Raising a lower bound with batches of operators: two C–H σ bonds and one lone pair of piperidine with its C6–H16 and C6–H17 bonds stretched to 1.45 Å

Piperidine (C₅H₁₁N, SMILES C1CCNCC1, with its heavy atoms numbered from the left), with its C6–H16 and C6–H17 bonds stretched from 1.09 to 1.45 Å. We keep 6 electrons in 5 localized RHF/6-31G orbitals, and freeze the other 42. Filled in the mean field: 1 = σ(C6–H16), 2 = σ(C6–H17), 3 = sp(N). Empty: 4 = σ*(C6–H16), 5 = σ*(C6–H17).

Let a_p and b_p remove an up and a down electron from orbital p, and E_pq = a_p†a_q + b_p†b_q. Then H = Σ h_pq E_pq + ½ Σ (pq|rs) (E_pq E_rs − δ_qr E_ps) is defined by these rounded integrals, with h_pq = h_qp and (pq|rs) = (qp|rs) = (rs|pq). Any others are set to zero. That can drop small repulsion integrals, apart from their mean field, which we add to h. With that and the rounding, this H is only a model of the active space. Energies are in millihartree.
h11 = −2103, h22 = −2067, h33 = −1830, h44 = −1642, h55 = −1610, h12 = −95, h13 = 1, h14 = −184, h15 = −25, h23 = −24, h24 = −37, h25 = −209, h34 = −1, h35 = −9, h45 = −29
(11|11) = 568, (11|22) = 337, (11|33) = 177, (11|44) = 552, (11|55) = 356, (22|22) = 570, (22|33) = 155, (22|44) = 361, (22|55) = 555, (33|33) = 714, (33|44) = 177, (33|55) = 164, (44|44) = 579, (44|55) = 387, (55|55) = 581
(12|12) = 14, (14|14) = 160, (15|15) = 17, (24|24) = 17, (25|25) = 161, (35|35) = 3, (45|45) = 20
(11|12) = 18, (11|14) = −7, (11|23) = 4, (11|24) = 27, (11|25) = 88, (11|34) = 3, (11|35) = 6, (11|45) = 8, (22|12) = 16, (22|14) = 89, (22|15) = 27, (22|25) = −3, (22|35) = 16, (22|45) = 7, (33|12) = −3, (33|13) = 4, (33|14) = 13, (33|15) = −8, (33|24) = −2, (33|25) = 25, (33|34) = −4, (33|35) = −29, (33|45) = −6, (44|12) = 14, (44|14) = 8, (44|15) = −2, (44|23) = 5, (44|24) = 21, (44|25) = 106, (44|34) = 3, (44|35) = 7, (44|45) = 2, (55|12) = 13, (55|14) = 105, (55|15) = 21, (55|24) = −2, (55|25) = 6, (55|35) = 16
(12|14) = 12, (12|15) = 13, (12|24) = 13, (12|25) = 13, (12|45) = 13, (13|14) = 2, (14|15) = 8, (14|23) = 2, (14|24) = −3, (14|25) = 47, (14|35) = 2, (14|45) = −7, (15|24) = 12, (15|25) = −4, (15|45) = 16, (23|25) = 7, (24|25) = 7, (24|45) = 16, (25|35) = −2, (25|45) = −7

E₀ is the lowest energy of this finite-basis H for 6 electrons with total spin 0. ⟨H⟩ is linear in the moments γ_pq = ⟨E_pq⟩ and Γ(pq|rs) = ⟨E_pq E_rs⟩ − δ_qr γ_ps, the spin-free one- and two-electron reduced density matrices (RDMs). As H is real, we can take the state to be real, with γ_pq = γ_qp and Γ(pq|rs) = Γ(rs|pq) = Γ(qp|sr). Minimizing ⟨H⟩ over all values of the moments that meet a chosen set of necessary conditions is a semidefinite program, and gives a lower bound (the variational 2-RDM method, or bootstrap).

Our operators are the excitations E_pq, the triplet excitations M_pq = √6 b_p†a_q, the singlet pairs S_pq = b_q a_p + b_p a_q, the triplet pairs T_pq = √6 a_q a_p, the hole pairs S† and T†, and c_p = √2 a_p and c†. The square roots only clear fractions. Averaging a state over all directions of its spin leaves γ and Γ unchanged, so we always do so, for trial states too. Then γ and Γ determine the averages of our operators' products.

The N-representability conditions that we impose are:
- Sum rules, two for the number of electrons and one for the total spin: Σ γ_pp = 6, Σ_r Γ(pq|rr) = 5γ_pq and Σ_r Γ(pr|rq) = −γ_pq.
- Box bounds: 0 ≤ γ_pp ≤ 2, 0 ≤ Γ(pp|qq) ≤ 4, and any other γ is within ±1 and Γ within ±2.
- ⟨A†A⟩ ≥ 0 for each single operator A above.
- The square O†O has ⟨O†O⟩ ≥ 0 for every real combination O of the operators in a chosen basis, so that their moment matrix ⟨A†B⟩ is positive semidefinite. It has a block for each type of operator, and the constant 1 counts as type E. Complete blocks give the P (S, T), Q (S†, T†) and G (E, M) conditions.

This H is small enough to diagonalize, so we do that first. To make a trial state, we take the main kets of the exact lowest state, and optimize and round their amplitudes. This trial state, which we don't normalize, gives an upper bound. In its kets, pq creates the singlet pair a_p†b_q† + a_q†b_p†, and pp creates a_p†b_p†.
ψ = 100|11 22 33⟩ − 15|11 33 55⟩ − 15|22 33 44⟩ + 2|12 33 45⟩ + 2|33 44 55⟩ − |11 33 44⟩ − |11 33 45⟩ − |12 33 44⟩ − |12 33 55⟩ − |14 25 33⟩ − |22 33 45⟩ − |22 33 55⟩
Its energy is U ≈ −7553.374, and its correlation energy, counted from its first ket, is 53. The orbitals hold 1.95, 1.95, 2.00, 0.05 and 0.05 electrons. By the gap we mean U minus the lower bound, and by a gain or loss a rise or fall of the lower bound. We also solve with complete blocks beforehand, and use that bound and E₀ to judge our progress and decide when to stop.

We start with these operators in the basis:
Complete blocks: E, S†
The bound is then −7560.62.

For a large molecule, one solve for each operator is too slow, so here we add batches of up to 5. A candidate is an operator or small group that would give its block a negative eigenvalue at the minimizer, and its square is that of the lowest eigenvector. In each round we shortlist up to 80 candidates, by cheap estimates that use ψ. Choices are made before rounding, and ties or very near ties are broken arbitrarily. Gains, losses and computed bounds follow from the rounded gaps, so a very small gain or loss shows as zero. Moments, matrix entries, weights and other diagnostics are each rounded from unrounded values, so they can disagree in the last digits, or show as zero when small. Numbers are computed in floating point unless they are called proved. Proved bounds are rounded outwards, and the windows between them come from the printed numbers, as do percentages. By the minimizer we mean the optimal moments, taken near their analytic centre if they aren't unique.

If a square averages to −v at the minimizer, forcing it up to zero should raise the bound by about kv²/2, where k is its stiffness. A new operator often gains more than that, since it allows other squares too. One extra solve gives the stiffness of every square: 1/k = gᵀ(∇²Φ)⁻¹g, where g is the gradient of that average with respect to the independent moments, and Φ = −μ Σ log det is the interior-point solver's barrier, summed over the blocks and scalar inequalities, at the central path's point with μ = gap/200.

Candidates can overlap, if they push the minimizer the same way. With C_ij = g_iᵀ(∇²Φ)⁻¹g_j, the overlap of two is C_ij/√(C_ii C_jj), and a batch's joint estimate is the maximum of w·v − wᵀCw/2 over weights w ≥ 0. We fill batches in several ways: by violation per operator, by estimate per operator, by whatever adds most to the joint estimate per operator, and by estimate within each of the two most promising blocks, if that gives a full batch that is new. To offset the factors √6, we divide the violations in blocks M, T and T† by 3 before comparing them. We then solve again for each batch and keep the best. The gains of single candidates and pairs are shown only for comparison, and the pairs are mostly those with the lowest and highest overlaps.

The dual solution is a certificate: it writes ⟨H⟩ as the bound plus nonnegative terms, such as weighted squares. A term's slack is its value in ψ, so the slacks add up to the gap and show where the bound, or ψ, falls short. In a tight certificate, an operator's square can therefore have a large weight only if the operator nearly annihilates ψ. A certificate's split into squares isn't unique, so squares that we quote in different places can come from different splits.

Round 1. The gap is 7.25.
Slack in each block or other part of the certificate, leaving out any that rounds to zero: single operators 1.2, E 3.1, S† 3.0.
Terms with most slack, taking at most one from each block: the square of S24† − 0.94 S15† − 0.34 S22† + 0.32 S11† + … with weight 19 has 1.8; the square of E24 + 0.94 E15 − 0.86 E14 − 2.16 + … with weight 19 has 1.6.
The off-diagonal moments that lower the minimizer's energy most, relative to ψ, are Γ(25|25) = −0.321 (−0.292 in ψ; coefficient 161 in ⟨H⟩, counting every term with this moment), Γ(14|14) = −0.319 (−0.292 in ψ; coefficient 160 in ⟨H⟩), γ14 = 0.011 (0.000 in ψ; coefficient −368 in ⟨H⟩) and Γ(11|24) = −0.06 (0.00 in ψ; coefficient 54 in ⟨H⟩).
The candidates in any of the batches:
add | lowest eigenvector of the enlarged matrix | eigenvalue −v | eigenvector's square in ψ | k | kv²/2 | gain
M14, M25, M41, M52 | 0.7 M25 + 0.7 M14 − 0.2 M41 − 0.2 M52 | −0.15 | 0.021 | 340 | 3.8 | 3.26
The batches:
filled by | candidates | sum of estimates | joint estimate | gain
most violated | M14, M25, M41, M52 | 3.8 | 3.8 | 3.26
highest estimates | M14, M25, M41, M52 | 3.8 | 3.8 | 3.26
best joint estimate | M14, M25, M41, M52 | 3.8 | 3.8 | 3.26
We keep M14, M25, M41 and M52. To see why M14 and M41 go together, note that M14|22 33 44⟩ = −M41|11 22 33⟩. These kets have amplitudes −15 and 100 in ψ, so they cancel in M14 − 0.15 M41. Its square averages to 0.0035 in ψ, against 0.13 for M14 alone. The new certificate has M41 in the square of M14 + 0.47 M25 − 0.17 M41 − 0.1 M52, with weight 35, and its cross terms with M41 supply 36 of the coefficient 160 of Γ(14|14) in ⟨H⟩.

Round 2. The gap is 3.99.
Terms with most slack: the square of E24 + 0.95 E15 + 0.82 E54 − 2.46 + … with weight 22 has 1.2; the square of S11† + 0.89 S22† + 0.23 S33† − 0.19 S23† + … with weight 34 has 0.33; the square of T25† with weight 60 has 0.24.
Off the diagonal, the energy is lowered most by Γ(25|25) = −0.310 (−0.292 in ψ; coefficient 161 in ⟨H⟩), Γ(14|14) = −0.309 (−0.292 in ψ; coefficient 160 in ⟨H⟩), γ14 = 0.006 (0.000 in ψ; coefficient −368 in ⟨H⟩) and Γ(11|24) = −0.030 (0.000 in ψ; coefficient 54 in ⟨H⟩).
The candidates in any of the batches:
add | eigenvector | −v | in ψ | k | kv²/2 | gain
M11, M44 | 0.8 M11 + 0.6 M44 + 0.2 M14 − 0.1 M25 + … | −0.0051 | 0.0055 | 11000 | 0.14 | 0.35
M22 | 0.7 M22 + 0.7 M14 + 0.2 M25 − 0.1 M41 + … | −0.0022 | 0.0054 | 1700 | <0.01 | 0.01
M42 | 0.7 M25 − 0.7 M14 − 0.1 M52 − 0.013 M42 + … | −0.0010 | 0.0014 | 24000 | 0.01 | 0.03
M51 | 0.7 M25 − 0.7 M14 − 0.1 M52 + 0.018 M51 + … | −0.0019 | 0.0015 | 18000 | 0.03 | 0.04
M55 | 0.8 M14 − 0.5 M55 − 0.2 M25 − 0.1 M41 + … | −0.0023 | 0.0040 | 1500 | <0.01 | 0.01
S11, S22, S44, S55 | 0.7 S44 + 0.7 S55 + 0.1 S22 + 0.1 S11 | −0.073 | 0.0045 | 200 | 0.53 | 0.68
Some pairs of them:
one | other | overlap | gain from both
M11, M44 | M42 | 0.12 | 0.38
M22 | M55 | 0.86 | 0.33
M42 | M51 | 0.34 | 0.07
M55 | S11, S22, S44, S55 | −0.32 | 0.89
The batches:
filled by | candidates | sum of estimates | joint estimate | gain
most violated | S11, S22, S44, S55; M55 | 0.53 | 0.64 | 0.89
highest estimates | S11, S22, S44, S55; M51 | 0.56 | 0.61 | 0.79
best joint estimate | S11, S22, S44, S55; M55 | 0.53 | 0.64 | 0.89
block M only | M11, M44; M51; M42; M22 | 0.18 | 0.15 | 0.55
We keep M55, S11, S22, S44 and S55.

Round 3. The gap is 3.10.
The candidates in any of the batches:
add | eigenvector | −v | in ψ | k | kv²/2 | gain
M11 | 0.7 M11 − 0.6 M55 + 0.4 M14 + 0.1 M25 + … | −0.0075 | 0.0056 | 1400 | 0.04 | 0.09
M11, M44 | 0.6 M11 + 0.6 M44 − 0.4 M55 − 0.2 M25 + … | −0.012 | 0.0090 | 3700 | 0.27 | 0.55
M22 | 0.7 M22 + 0.6 M55 + 0.3 M25 − 0.3 M14 + … | −0.0094 | 0.0051 | 6600 | 0.29 | 0.48
M42 | 0.7 M14 − 0.7 M25 − 0.1 M41 + 0.02 M42 + … | −0.0023 | 0.0017 | 15000 | 0.04 | 0.07
M51 | 0.7 M25 − 0.7 M14 − 0.1 M52 + 0.025 M51 + … | −0.0035 | 0.0022 | 12000 | 0.07 | 0.11
S12 | 0.7 S55 + 0.7 S44 + 0.1 S22 − 0.05 S12 + … | −0.0042 | 0.0016 | 12000 | 0.11 | 0.09
S14 | 0.7 S55 + 0.7 S14 + 0.2 S44 + 0.1 S22 + … | −0.012 | 0.0026 | 1700 | 0.12 | 0.19
S23 | 0.7 S44 + 0.7 S55 + 0.1 S11 − 0.007 S23 + … | −0.000093 | 0.0024 | 32000 | <0.01 | 0.00
S25 | 0.7 S44 + 0.7 S25 + 0.2 S55 + 0.1 S11 + … | −0.011 | 0.0026 | 1400 | 0.08 | 0.12
S45 | 0.6 S45 + 0.6 S44 + 0.5 S55 + 0.1 S11 + … | −0.012 | 0.0017 | 1200 | 0.09 | 0.12
Some pairs of them:
one | other | overlap | gain from both
M11 | S14 | −0.35 | 0.31
M11, M44 | M22 | 0.71 | 0.55
S12 | S23 | 0.55 | 0.10
The batches:
filled by | candidates | sum of estimates | joint estimate | gain
most violated | S45; S14; S25; S12; M22 | 0.69 | 0.53 | 0.86
highest estimates | M22; M11, M44; S14; S12 | 0.79 | 0.56 | 0.68
best joint estimate | M22; S14; S45; M11; M51 | 0.61 | 0.59 | 0.84
block M only | M22; M11, M44; M51; M42 | 0.67 | 0.40 | 0.72
block S only | S14; S12; S45; S25; S23 | 0.40 | 0.29 | 0.44
We keep M22, S12, S14, S25 and S45.

Round 4. The gap is 2.242.
Slack by part: E 1.18, M 0.72, S 0.11, S† 0.23.
Terms with most slack: the square of M55 + 0.89 M22 + 0.64 M25 − 0.58 M14 + … with weight 46 has 0.6; the square of E25 + 0.59 E14 + 0.5 E55 + 0.48 E22 + … with weight 131 has 0.5; the square of S25† + S14† + 0.2 S11† + 0.2 S22† + … with weight 33 has 0.16.
Off the diagonal, the energy is lowered most by γ14 = 0.005 (0.000 in ψ; coefficient −368 in ⟨H⟩), Γ(11|24) = −0.04 (0.00 in ψ; coefficient 54 in ⟨H⟩), Γ(25|25) = −0.304 (−0.292 in ψ; coefficient 161 in ⟨H⟩) and Γ(14|25) = −0.097 (−0.078 in ψ; coefficient 94 in ⟨H⟩).
The candidates in any of the batches:
add | eigenvector | −v | in ψ | k | kv²/2 | gain
M11 | 0.7 M11 + 0.5 M22 − 0.4 M55 + 0.2 M25 + … | −0.011 | 0.0031 | 440 | 0.027 | 0.046
M15 | 0.7 M14 − 0.5 M25 − 0.3 M22 + 0.2 M15 + … | −0.0016 | 0.0027 | 10000 | 0.013 | 0.026
M35 | 0.7 M35 − 0.5 M55 − 0.4 M22 − 0.3 M25 + … | −0.0020 | 0.0027 | 1100 | 0.002 | 0.006
M42 | 0.6 M14 − 0.5 M25 − 0.4 M22 + 0.01 M42 + … | −0.00051 | 0.0029 | 98000 | 0.013 | 0.036
M44 | 0.8 M44 − 0.4 M22 + 0.4 M55 − 0.2 M25 + … | −0.012 | 0.0034 | 470 | 0.034 | 0.049
M51 | 0.7 M25 − 0.6 M14 + 0.3 M22 + 0.013 M51 + … | −0.00089 | 0.0019 | 50000 | 0.020 | 0.047
T14†, T25† | 0.7 T14† + 0.7 T25† | −0.0052 | 0.0029 | 1200 | 0.016 | 0.201
Some pairs of them:
one | other | overlap | gain from both
M11 | M44 | 0.92 | 0.058
M11 | T14†, T25† | −0.49 | 0.310
M15 | M51 | 0.37 | 0.078
M35 | T14†, T25† | −0.02 | 0.206
The batches:
filled by | candidates | sum of estimates | joint estimate | gain
most violated | M44; M11; T14†, T25†; M35 | 0.079 | 0.094 | 0.324
highest estimates | M44; M11; M51; M15; M42 | 0.107 | 0.063 | 0.161
best joint estimate | M44; T14†, T25†; M51; M42 | 0.083 | 0.13 | 0.427
We keep M42, M44, M51, T14† and T25†.

With 19 operators added, the bound is −7555.189 and the gap is 1.815. We stop here, because little is left to gain in this way.

To judge what completing one block would gain, we can add up kv²/2 over the negative eigenvectors that it would have at the last minimizer:
block | lowest eigenvalue | Σ kv²/2 | gain
M | −0.0046 | 0.012 | 0.064
S | −0.00035 | 0.004 | 0.011
T | −0.00049 | 0.007 | 0.016
T† | −0.0012 | 0.001 | 0.025
Completing every block, which gives all of P, Q and G, would leave a gap of 1.718. Adding the T1 and T2 conditions as well, ⟨O†O + OO†⟩ ≥ 0 for every cubic O, would leave 0.315.

The sum-of-squares certificate for the conditions that we chose, rounded to rational numbers and verified in exact arithmetic, proves E₀ ≥ −7555.190. These are some of its main squares:
weight | operator | slack
281 | E25 + 0.18 E14 + 0.16 E52 + 0.16 E44 + … | 0.33
269 | E14 + 0.37 E55 + 0.33 E22 − 0.95 + … | 0.27
90 | E11 + 0.99 E44 − 0.75 E22 − 0.74 E55 + … | 0.33
57 | M14 − 0.52 M55 − 0.48 M22 − 0.16 M41 + … | 0.19
55 | M25 + 0.53 M22 + 0.52 M55 − 0.16 M52 + … | 0.23
11 | S55 + S44 + 0.84 S14 + 0.81 S25 + … | 0.06
Note that E25|11 33 55⟩ = E52|11 22 33⟩. These kets have amplitudes −15 and 100 in ψ, so they cancel in E25 + 0.15 E52. Its square averages to 0.0035 in ψ, against 0.047 for E25 alone.
The sum E22 + E55 counts the electrons in σ(C6–H17) and σ*(C6–H17) together, and that number fluctuates much less than its parts: its variance is 0.0015 in ψ, against 0.089 for E55 alone.
The sum E11 + E44 counts the electrons in σ(C6–H16) and σ*(C6–H16) together, and that number fluctuates much less than its parts: its variance is 0.0015 in ψ, against 0.089 for E11 alone.

With the trial state, we have proved −7555.190 ≤ E₀ ≤ −7553.374, a window of 1.816, or 3.4% of ψ's correlation energy. Our earlier diagonalization gave E₀ ≈ −7553.681, so the lower bound is off by 1.509 and the upper by 0.307.